Random isotopes in a harmonic ABB chain: the zero-point energy

Atoms of mass 1 on the infinite ABB chain (the pattern A, B, B repeats) have one displacement x each. An A site (1/3 of all) has 2 AB bonds, and a B site has 1 AB bond and 1 BB bond. A bond costs ½K(x_i − x_j)², with K = 1 (AB) and 1 (BB), and each site has a tether x². Independently, with probability 1/2, each A atom has its mass multiplied by 4.
Bound the quantum ground-state energy per atom, e, with ħ = 1.

Bounds and ranges, including those in percent, are rounded outwards (lower ends down, upper ends up). Gaps and other percentages come from the printed bounds.

Let ξ = 1 or 1/4 be the factor on an A atom's inverse mass, so that ξ_k = ⟨ξᵏ⟩ = 5/8, 17/32, 65/128, 257/512, 1025/2048. With D the force-constant matrix in mass-weighted coordinates, e = ½ tr √D per atom. This is 0.9833426 to 0.9833427 if every ξ = 1, and 0.8204082 to 0.8204083 if every ξ = 1/4. It is jointly concave in the ξ's and, as a trace norm, jointly convex in their square roots. By Jensen's inequality, the uniform crystal with ξ = 5/8 gives e ≤ 0.914836, and that with ξ = 9/16 = ⟨√ξ⟩² gives e ≥ 0.901601. With Φ the force constants, D has the spectrum of D′ = √Φ M⁻¹ √Φ, which is linear in the ξ's. Raising one ξ lowers D′^(−1/2), and with it the slope of e in any other, so e is also concave in the probability. Two pure domains thus give e ≥ 1/2 × 0.9833426 + 1/2 × 0.8204082 ≥ 0.901875.

At most μ₀ = 1 mode per atom can have ω > 0. The moments μ_k = tr Dᵏ per atom are sums over closed walks on the atoms. Staying has the weight 4/m on A and 4/m on B, and stepping along a bond −K/m. Using one A atom j times brings a factor ξ_j:
μ₁ = 8/3 + (4/3)ξ₁ = 7/2
μ₂ = 34/3 + (4/3)ξ₁ + (16/3)ξ₂ = 15
μ₃ = 152/3 + 8ξ₁ + 8ξ₂ + (64/3)ξ₃ = 283/4
μ₄ = 706/3 + (136/3)ξ₁ + (136/3)ξ₂ + (128/3)ξ₃ + (256/3)ξ₄ = 1409/4
μ₅ = 3368/3 + (760/3)ξ₁ + (760/3)ξ₂ + 240ξ₃ + (640/3)ξ₄ + (1024/3)ξ₅ = 14523/8

Now 2e sums ω over the modes, and μ_k sums ω²ᵏ. By Hölder's inequality, e ≤ ½√(μ₀μ₁) ≤ 0.9355 and e ≥ ½√(μ₁³/μ₂) ≥ 0.8453. Polynomials that are nonnegative for ω ≥ 0 and have no odd power beyond ω, summed over the modes, do better:
(ω − 1.5)²(ω − 2)²(ω² + 7ω + 15.25) = ω⁶ − 15.5ω⁴ + 140.3125ω² − 257.25ω + 137.25 ≥ 0, so 514.5e ≤ 137.25μ₀ + 140.3125μ₁ − 15.5μ₂ + μ₃, or e ≤ 0.9069.
ω(ω − 2)⁴(ω³ + 8ω² + 23.2ω + 25.6) = ω⁸ − 16.8ω⁶ + 112ω⁴ − 448ω² + 409.6ω ≥ 0, so 819.2e ≥ 448μ₁ − 112μ₂ + 16.8μ₃ − μ₄, or e ≥ 0.8842.

Such polynomials with n double roots need the moments up to μ_2n, and the best roots are Gauss nodes. The moments are exact, from an expansion in the fluctuations of ξ with the listed number of terms.
n | μ_2n/μ_(2n−1) | terms | e ≥ | e ≤ | gap/upper bound | seconds from n − 1 to n
2 | 4.98 | 55 | 0.8890 | 0.9053 | 1.8% | 0.001
3 | 5.28 | 97 | 0.8985 | 0.9022 | 0.41% | 0.001
4 | 5.43 | 162 | 0.90146 | 0.90190 | 0.049% | 0.002
5 | 5.53 | 261 | 0.901843 | 0.901878 | 0.0039% | 0.002
6 | 5.59 | 385 | 0.901872 | 0.901876 | 0.00044% | 0.002
The moments haven't caught up with the lower bound from uniform crystals, and 0.901875 ≤ e ≤ 0.901876.

The random mixture lies at most 0.000067% above two pure domains. At other probabilities, with n = 15:
probability | μ₁ | μ₂ | e ≥ | e ≤ | excess over domains
0.1 | 3.9 | 17.4 | 0.967049 | 0.967050 | at most 0.000087%
0.25 | 3.75 | 16.5 | 0.942609 | 0.942610 | at most 0.00011%
0.75 | 3.25 | 13.5 | 0.861141 | 0.861142 | at most 0.000024%
0.9 | 3.1 | 12.6 | 0.836701 | 0.836702 | at most 0.000044%